Extinction rate of a population with double branching, death by crowding and triplet annihilation

Each site of an infinite chain is empty (0) or holds a particle (1). Strings of adjacent sites change as follows:
1 → 0 at rate 1
010 → 111 at rate 1
111 → 101 at rate 0.75
111 → 000 at rate 0.5
Bound the gap α above the empty state: the supremum of the rates at which the mean particle number decays exponentially from every finite start.

Bounds are rounded outwards (lower ones down, upper ones up). The percentage width comes from the printed bounds.

Let [w] count the occurrences of a pattern w, with * for any site, and let a prime denote the expected rate of change. Empty sites can be eliminated, as in [10] = [1] − [11]. Then
[1]′ = [1] − 4[11] − 0.25[111]
[11]′ = 2[1] − 6[11] + 2[1*1] − 2.5[111] − [1*11] − [11*1] + [1111]
[111]′ = [1] − 2[11] + 2[1*1] − 5.25[111] − 2.5[1111] − 2[11*11] + [11111]

Lower bounds. These equations need not close. It is enough to find a combination F, at least a multiple of the particle number, with F′ ≤ −γF in every finite configuration; then α ≥ γ.
- F = [1] has F′ = [1] − 4[11] − 0.25[111]. On the configurations 1, 11, 101, 111, 1001, 1011, 1101, 1111, −F′/F is −1.00, 1.00, −1.00, 1.75, −1.00, 0.33, 0.33, 2.13. In general −F′ + F = 4[11] + 0.25[111] ≥ 0, which does not show decay.
- F = 50[1] − 29[11] = 21[1] + 29[01] has F′ = −8[1] − 26[11] − 58[1*1] + 60[111] + 29[1*11] + 29[11*1] − 29[1111]. On the configurations 1, 11, 101, 111, 1001, 1011, 1101, 1111, −F′/F is 0.16, 0.59, 0.74, 0.80, 0.16, 0.65, 0.65, 0.68. In general −F′ − 0.14F = 0.06[1] + 0.94[01] + 2[011] + 29[101] + 29[0011] + 29[0101] + 29[0111] ≥ 0, so α ≥ 0.14.
- F = 50[1] − 38[11] + 7[111] = 19[1] + 24[01] + 7[010] has F′ = −19[1] + 14[11] − 62[1*1] + 45.75[111] + 38[1*11] + 38[11*1] − 55.5[1111] − 14[11*11] + 7[11111]. On the configurations 1, 11, 101, 111, 1001, 1011, 1101, 1111, −F′/F is 0.38, 0.39, 1.00, 0.56, 0.38, 0.60, 0.60, 0.46. In general −F′ − 0.38F = 0.44[11] + 0.09[111] + 24[0101] + 6.5[0111] + 24[1010] + 14[01010] + 7[01110] ≥ 0, so α ≥ 0.38.

Upper bounds. Ending the process once its particles span more than 3 sites only speeds the decay. The shapes 1, 11, 101, 111 then have the generator G = [[−2,0,0,1], [2,−2,0,0], [2,0,−4,0], [0,2,1.75,−4.25]]. The vector f = (21, 34, 13, 26) has −Gf = (16, 26, 10, 19.75) ≤ 0.770f, so α ≤ 0.770. Widths 2, 4, 6, 9, 12 with f optimized give 2.00, 0.596, 0.531, 0.5167, 0.51542 (the last in 4 s).

An F with F′ ≥ −γF likewise gives α ≤ γ. Linear programs over the patterns up to each length, verified in integers, give:
length | α ≥ | α ≤ | seconds
1 | fails (≈ −1.0) | 3.25 | 0.2
2 | 0.157 | 1.00 | 0.2
3 | 0.384 | 0.827 | 0.2
4 | 0.488 | 0.637 | 0.2
5 | 0.5100 | 0.559 | 0.3
6 | 0.51453 | 0.533 | 0.7
8 | 0.51528 | 0.5182 | 13

So 0.51528 ≤ α ≤ 0.51542, a width of 0.027% of the upper bound. Of the lengths tried, 2 is the first to prove exponential extinction.